Choosing N-representability conditions beyond P, Q and G: 8 electrons in 6 orbitals of the molecule C#CN(C)N with its C2–N3–N5–H10 dihedral at 180°

The molecule C₃H₆N₂ (SMILES C#CN(C)N, with its heavy atoms numbered from the left), turned about its N3–N5 bond so that the dihedral C2–N3–N5–H10 is 180° (from 50°). Bond lengths in Å: C2–N3 1.34; N3–N5 1.42. We keep 8 electrons in 6 localized RHF/6-31G orbitals, and freeze the other 30. Filled in the mean field: 1 = σ(C2–N3), 2 = σ(N3–N5), 3 = sp(N3), 4 = sp(N5). Empty: 5 = σ*(N3–N5), 6 = σ*(C2–N3).

H = Σ h_pq E_pq + ½ Σ (pq|rs)(E_pq E_rs − δ_qr E_ps), where E_pq = a_p†a_q + b_p†b_q, and a and b annihilate up and down electrons. Our bounds are for this finite model, defined by these rounded integrals, with h_pq = h_qp, (pq|rs) = (qp|rs) = (rs|pq) and all others zero. Repulsion integrals under 12 were replaced by their mean field. All energies are in millihartree.
h11 = −4283, h22 = −4476, h33 = −3804, h44 = −3328, h55 = −3597, h66 = −3072, h12 = −177, h13 = −101, h14 = −21, h15 = −107, h16 = 545, h23 = −72, h24 = −120, h25 = −257, h26 = 45, h34 = −47, h35 = −51, h36 = 24, h45 = 159, h56 = 4
(11|11) = 786, (11|22) = 458, (11|33) = 549, (11|44) = 276, (11|55) = 468, (11|66) = 729, (22|22) = 737, (22|33) = 511, (22|44) = 500, (22|55) = 697, (22|66) = 465, (33|33) = 684, (33|44) = 298, (33|55) = 516, (33|66) = 551, (44|44) = 732, (44|55) = 528, (44|66) = 274, (55|55) = 712, (55|66) = 478, (66|66) = 729
(12|12) = 21, (13|13) = 49, (15|15) = 24, (16|16) = 174, (23|23) = 34, (24|24) = 29, (25|25) = 191, (26|26) = 20, (35|35) = 29, (36|36) = 31, (45|45) = 34, (56|56) = 25
(11|12) = 14, (11|16) = −46, (11|23) = −14, (11|25) = 126, (11|26) = −31, (11|35) = −17, (11|36) = −22, (11|45) = −21, (22|12) = 30, (22|15) = 36, (22|16) = −108, (22|23) = 13, (22|24) = 13, (22|25) = 16, (22|35) = 21, (22|36) = 17, (22|45) = −34, (33|13) = 38, (33|16) = −130, (33|23) = 28, (33|25) = 141, (33|35) = 16, (33|36) = −14, (33|45) = −24, (33|56) = 23, (44|15) = 25, (44|16) = −32, (44|24) = 30, (44|25) = −137, (44|35) = 14, (44|45) = −13, (55|12) = 21, (55|15) = 28, (55|16) = −120, (55|35) = 17, (55|36) = 12, (55|45) = −26, (66|16) = −41, (66|25) = 134, (66|26) = −23, (66|36) = −17, (66|45) = −21
(12|15) = 19, (12|16) = −16, (12|25) = 14, (12|26) = −14, (12|56) = −17, (13|23) = 14, (13|36) = −26, (15|26) = −14, (15|56) = −20, (16|25) = −58, (16|56) = −12, (23|35) = 28, (24|25) = −12, (24|45) = −27, (26|56) = 20

How cheaply can we bound the energy E of the lowest singlet to within 0.4? The variational 2-RDM (two-electron reduced density matrix) lower bound, or bootstrap, is a semidefinite program. Its unknowns are the one- and two-body moments (expectation values), and it minimizes ⟨H⟩ under conditions that the true state meets. The moments that it finds, the minimizer, need not be those of any state. They can be taken real, and averaged over spin rotations. We start with the sum rules ⟨N⟩ = 8, ⟨E_pq N⟩ = 8⟨E_pq⟩ and ⟨S²⟩ = 0, and with ⟨O†O⟩ ≥ 0 for every O that removes two electrons (the P condition), adds two (Q) or moves one (G). At each step we try further conditions, going on to larger ones, up to a limit, if none gains much. We shortlist them by their results, and from that list keep the cheapest that meets the target, or else the cheapest that gains at least nine tenths as much as the best.

For orbital 1, say, n1 = E11, m1 = 2 − n1, S1 is its spin, and z1, s1 and d1 project on zero, single and double occupation. A configuration lists the number of electrons in each orbital. The upper bound comes from a truncated configuration-interaction (CI) trial state, here CI in the configurations 222200, 202220, 022202, 112211, 222020, 220220, 220202, 212120, 112220, 002222, 022220 and 211220, at −18777.807. Its main configurations, with their weights rounded down, are 222200 98.2%, 202220 0.96%, 022202 0.47%, 112211 0.13%, 222020 0.04%, 220220 0.02%. We build several such states with the help of full CI, which is affordable here, and pick one with a small error. Full CI also guides the search, by showing how much is left to gain. Numbers are computed in floating point unless they are called proved. Proved bounds are rounded outwards. Unproved energies and gains can be off by 1 in their last digit, as we round them so that they add up. Working uses the printed numbers, an expectation value given without working uses the unrounded moments, and a 0 may be a small number rounded.

Step 1. P, Q and G give −18779.488, which leaves a gap of 1.681. We show a few of the moments, rounded, in units of 10⁻⁴. We mostly pick ones that differ a lot from the trial state's, or that a test below depends on.
moment | meaning | trial state | minimizer
z1 | σ(C2–N3) empty | 49 | 55
m1n5 | holes in σ(C2–N3) times electrons in σ*(N3–N5) | 20 | 53
m1n6 | holes in σ(C2–N3) times electrons in σ*(C2–N3) | 206 | 233
n5n6 | electrons in σ*(N3–N5) times electrons in σ*(C2–N3) | 16 | 61
S1·S5 | spin correlation of σ(C2–N3) and σ*(N3–N5) | 3 | 6
E61² | a pair from σ(C2–N3) to σ*(C2–N3) | −1382 | −1458
E62E15 | electrons from σ(N3–N5) to σ*(C2–N3) and from σ*(N3–N5) to σ(C2–N3) | 1 | 9
Against the trial state, the minimizer changes the terms of H that move no electrons by +2.46. Among the others, it saves most on moving a pair from σ(C2–N3) to σ*(C2–N3) (−1.31), then a pair from σ(N3–N5) to σ*(N3–N5) (−0.76), then two electrons from σ(C2–N3) and σ(N3–N5) to σ*(N3–N5) and σ*(C2–N3) (−0.47).
With K = n5 + n6 electrons excited, ⟨K(K − 1)⟩/⟨K⟩ would be 1 for double excitations alone. It is 1.01 in the trial state and 1.26 in the minimizer, whose excitations come in larger bunches.

Erdahl's T2 condition is ⟨O†O + OO†⟩ ≥ 0 for any sum O of products of a creator followed by two annihilators. The three-body terms cancel. The negative eigenvalues of the whole T2 matrix, over spin orbitals, add up to −741 in those units, with most weight on products of the orbitals 5†16 (5%), 2†16 (4%), 6†16 (4%) and 1†16 (4%).

To find the numbered tests, we scan thousands of simple inequalities at the minimizer, and pick a few that it breaks, favouring short ones with a large estimated gain. For contrast, we sometimes add one that it meets.

(1) X = n6 − m1, the electrons in σ(C2–N3) and σ*(C2–N3) less 2, takes integer values, so X² ≥ X.
⟨X⟩ = ⟨n6 − m1⟩ = 129 − 122 = 7
⟨X²⟩ = ⟨m1 + n6 + 2 z1 + 2 d6 − 2 m1n6⟩ = 122 + 129 + 2(55) + 2(58) − 2(233) = 11
⟨½X(X − 1)⟩ = ½(11) − ½(7) = 2, so it holds. The trial state gives 4.9.

T2′ extends T2 by letting each of its two squares add its own single annihilators, on any of the same orbitals, to O.
(2) This tests the amplitude for moving two electrons from σ(N3–N5) and σ*(N3–N5) to σ(C2–N3) and σ*(C2–N3) with the T2′ operators u = E26a1, v = a1E15 and w = n6a5, writing (u,v) for ⟨u†v + vu†⟩.
(u,u) = ⟨m1 − ½ m1m2 − ½ m1n6 + ½ m2n6 − 2 S2·S6⟩ = 122 − ½(42) − ½(233) + ½(47) − 2(6) = −4, which is already impossible
(v,v) = ⟨m1 − z1 − 2 S1·S5⟩ = 122 − 55 − 2(6) = 55
(w,w) = ⟨n6 + 2 d6⟩ = 129 + 2(58) = 245
(u,v) = ⟨E62E15⟩ = 9
(u,w) = ⟨−½ E62E15⟩ = −½(9) = −4.5
(v,w) = ⟨½ m1n6⟩ = ½(233) = 116.5
For O = 2u − 2v + w, (O,O) = 4(−4) + 4(55) + 245 − 8(9) + 4(−4.5) − 4(116.5) = −107, which is impossible. The trial state gives 31. Mixing in 107/138 ≈ 78% of the trial state would repair it, so alone it can close at most that much of the gap.

(3) The spin of σ*(N3–N5) can couple to σ(C2–N3) only while that holds one electron, and S1·S5 is −¾ in a singlet and ¼ in a triplet. So S1·S5 ≤ ¼ s1.
⟨¼ s1 − S1·S5⟩ = ¼(12) − 6 = −3, which is impossible. The trial state gives 0.3.

Braces limit O to some orbitals. Three sets in braces give the orbitals for each of O's three factors. Doublet or quartet limits O to that spin. We can ask that a few orbitals have a positive reduced density matrix, with only the electron numbers and spins that the other orbitals can complete. Its higher moments are new unknowns, shared with any other condition on those orbitals.
A condition's cost is its number of Lagrange multipliers: one for an equation or inequality, and r(r + 1)/2 for each spin block with r rows, which makes 2034 for P, Q and G. Its least eigenvalue is that of its matrix at the current minimizer, in the moments' units, with a row for each distinct product of operators. Its gain is the rise in the bound when we add it and solve again. A density matrix has a row for each allowed state. Higher moments are chosen to make the least eigenvalue as large as possible, even where kept conditions share them.
To search for good orbitals for a type of condition, we estimate the gains of many choices, solve with up to three of the most promising, and list the best. Other candidates may just take the orbitals of a numbered test. In all we solve with 16 conditions, and list 8.
condition | cost | least eigenvalue | gain
(2) alone | 1 | – | 0.094
(2) with any coefficients | 6 | −11 | 0.101
density matrix of {1,5} | 15 | −1.8 | 0.027
(3) for every choice of orbitals | 30 | – | 0.024
T2 on {1,5} | 39 | −2.8 | 0.008
density matrix of {1,2,6} | 91 | −0.65 | 0.426
doublet T2 on {1,2,6}†{1}{1,5,6} | 120 | −5.8 | 0.193
quartet T2 on {1,2,5,6} | 300 | −8.6 | 0.952
We keep quartet T2 on {1,2,5,6}, and the gap falls to 0.729.

Step 2. The unit is now 10⁻⁵.
moment | meaning | trial state | minimizer
m3n6 | holes in sp(N3) times electrons in σ*(C2–N3) | 93 | 247
n5n6 | electrons in σ*(N3–N5) times electrons in σ*(C2–N3) | 163 | 374
E32² | a pair from σ(N3–N5) to sp(N3) | 339 | 408
E61² | a pair from σ(C2–N3) to σ*(C2–N3) | −13824 | −14096
E51E62 | electrons from σ(C2–N3) to σ*(N3–N5) and from σ(N3–N5) to σ*(C2–N3) | −747 | −294

The negative eigenvalues of T2 add up to −3433, led by 2†36 (6%), 3†12 (6%), 1†36 (4%) and 3†25 (3%).

(4) This tests the amplitude for moving a pair from σ(N3–N5) to sp(N3) with the T2 operators u = E26a3, v = E32a6 and w = E36a2.
(u,u) = ⟨m3 − ½ m2m3 + ½ m2n6 − ½ m3n6 − 2 S2·S6⟩ = 48
(v,v) = ⟨m2 − ½ m2m3 − ½ m2n6 + ½ m3n6 − 2 S2·S3⟩ = 2125
(w,w) = ⟨m2 − ½ m2m3 − ½ m2n6 + ½ m3n6 − 2 S3·S6⟩ = 2120
(u,v) = ⟨−½ E32²⟩ = −204
(u,w) = ⟨−½ E32²⟩ = −204
(v,w) = ⟨−½ m2 + ¼ m2m3 + ¼ m2n6 − ¼ m3n6 + S2·S3 − S2·S6 + S3·S6⟩ = −1099
For O = 5u + v + w, (O,O) = 25(48) + 2125 + 2120 + 10(−204) + 10(−204) + 2(−1099) = −833, which is impossible. The trial state gives 538. So alone it can close at most 833/1371 ≈ 61% of the gap.

We solve with 16 conditions, and list 9.
condition | cost | least eigenvalue | gain
(4) alone | 1 | – | 0.015
T2 on {2,3} | 39 | 0 | 0.000
density matrix of {1,2,6} | 91 | −0.38 | 0.004
density matrix of {2,3,6} | 91 | −3.7 | 0.082
density matrix of {1,2,3} | 91 | −2.7 | 0.083
T2′ on {3,5}†{3}{2,5} | 115 | −3.7 | 0.007
density matrices of all pairs | 225 | −0.84 | 0.001
density matrices of {1,2,3}, {1,3,5} and {2,3,6} | 273 | −3.7 | 0.135
quartet T2 on {1,2,3,5} | 300 | −23 | 0.075
The last addition has cut the gain of the density matrix of {1,2,6} from 0.426 to 0.004. We keep the density matrices of {1,2,3}, {1,3,5} and {2,3,6}, and the gap falls to 0.594.

Step 3. The unit is now 10⁻⁴.
moment | meaning | trial state | minimizer
m3 | holes in sp(N3) | 11 | 15
n6 | electrons in σ*(C2–N3) | 115 | 123
n5n6 | electrons in σ*(N3–N5) times electrons in σ*(C2–N3) | 16 | 30
E61² | a pair from σ(C2–N3) to σ*(C2–N3) | −1382 | −1405
E51E62 | electrons from σ(C2–N3) to σ*(N3–N5) and from σ(N3–N5) to σ*(C2–N3) | −75 | −36

T1 is like T2, but for products of three annihilators. The negative eigenvalues of T1 add up to −14, led by 255 (23%), 166 (15%), 256 (14%) and 355 (9%). Those of T2 add up to −193, led by 2†46 (4%), 4†25 (4%), 2†25 (4%) and 4†12 (4%).

We solve with 20 conditions, and list 9.
condition | cost | least eigenvalue | gain
T2 on {1,2} | 39 | 3.3 | 0.000
density matrix of {1,2,3} | 91 | 0.01 | 0.000
T1 on {1,2,3,6} | 220 | −1.0 | 0.013
density matrices of all pairs | 225 | 0 | 0.000
doublet T2 on {1,2}†{5,6}{1,2,4} | 300 | −0.63 | 0.005
T2′ on {1,2}†{1,2}{5,6} | 336 | −0.22 | 0.004
density matrices of {1,2,6}, {1,3,6}, {2,3,5} and {2,4,6} | 364 | −0.20 | 0.069
T1 on {1,2,3,5,6} | 875 | −1.4 | 0.036
T2′ on {2,4,5,6}†{1,6}{2,5} | 1039 | −0.67 | 0.013
We keep the density matrices of {1,2,6}, {1,3,6}, {2,3,5} and {2,4,6}, and the gap falls to 0.525.

Step 4. The unit is now 10⁻⁵.
moment | meaning | trial state | minimizer
m3 | holes in sp(N3) | 112 | 140
n6 | electrons in σ*(C2–N3) | 1148 | 1225
n5n6 | electrons in σ*(N3–N5) times electrons in σ*(C2–N3) | 163 | 223
E61² | a pair from σ(C2–N3) to σ*(C2–N3) | −13824 | −14042
E51E62 | electrons from σ(C2–N3) to σ*(N3–N5) and from σ(N3–N5) to σ*(C2–N3) | −747 | −548
Against the trial state, the minimizer changes the terms of H that move no electrons by +1.29. Among the others, it saves most on moving a pair from σ(C2–N3) to σ*(C2–N3) (−0.38), then two electrons from σ(C2–N3) and σ(N3–N5) to σ*(N3–N5) and σ*(C2–N3) (−0.25), then a pair from σ(N3–N5) to σ*(C2–N3) (−0.24).

The negative eigenvalues of T1 add up to −82, led by 255 (23%), 256 (18%), 166 (11%) and 136 (8%). Those of T2 add up to −896, led by 2†25 (6%), 1†25 (5%), 3†25 (4%) and 4†25 (4%).

We solve with 12 conditions, and list 6.
condition | cost | least eigenvalue | gain
T1 on {1,2,3,6} | 220 | −0.69 | 0.000
density matrices of {1,2,4}, {1,2,5}, {1,3,4} and {1,4,5} | 364 | −0.28 | 0.018
T2 on {1,2,3} | 423 | 3.1 | 0.000
density matrix of {1,2,5,6} | 507 | −0.71 | 0.121
T1 on {1,2,3,5,6} | 875 | −6.9 | 0.018
T2′ on {1,2,3,4}†{5,6}{3,5,6} | 1068 | −6.2 | 0.056
We keep the density matrix of {1,2,5,6}, and the gap falls to 0.404.

Step 5.
moment | meaning | trial state | minimizer
m1 | holes in σ(C2–N3) | 1121 | 1159
m3 | holes in sp(N3) | 112 | 130
n6 | electrons in σ*(C2–N3) | 1148 | 1211
E61² | a pair from σ(C2–N3) to σ*(C2–N3) | −13824 | −14017
E62² | a pair from σ(N3–N5) to σ*(C2–N3) | −12 | −1271

The negative eigenvalues of T1 add up to −30, led by 255 (26%), 455 (18%), 166 (16%) and 355 (11%). Those of T2 add up to −322, led by 4†36 (4%), 2†25 (4%), 3†25 (4%) and 3†16 (4%).

We solve with 11 conditions, and list 4.
condition | cost | least eigenvalue | gain
T1 on {1,2,3,4} | 220 | 98280 | 0.000
quartet T2 on {1,3,4,6} | 300 | −2.8 | 0.002
T2 on {3,4,6} | 423 | −1.0 | 0.000
density matrix of {1,2,3,6} | 507 | −0.20 | 0.023
We keep the density matrix of {1,2,3,6}, and the gap falls to 0.381.

These five additions cost 1951, and meet the target. Leaving out each addition in turn would lose 0.000, 0.010, 0.006, 0.101 and 0.023. So the density matrices of {1,2,6}, {1,3,6}, {2,3,5} and {2,4,6}, the costliest that the target can spare, could now be dropped, which would save 364 and leave a gap of 0.387. For comparison, P, Q and G would leave 0.811 with all of T1 at a cost of 2695, or 0.336 with all of T2′ at a cost of 30201.

For the conditions that we kept, the Lagrange multipliers write H as a constant plus terms with nonnegative expectation values (a sum-of-squares certificate, too long to print). Rounding them and the trial state, checking in exact arithmetic and rounding the result outwards proves −18778.188 ≤ E ≤ −18777.806.
Evaluating the certificate in the trial state shows where the remaining gap is, rounded so as to add up: 0.007 in P, 0.033 in Q, 0.066 in G, 0.014 in the density matrices of {1,2,3}, {1,3,5} and {2,3,6}, 0.013 in the density matrices of {1,2,6}, {1,3,6}, {2,3,5} and {2,4,6}, 0.194 in the density matrix of {1,2,5,6} and 0.054 in the density matrix of {1,2,3,6}. The other condition has under 0.001. Full CI gives −18778.137, so 0.330 of the gap is the trial state's own error.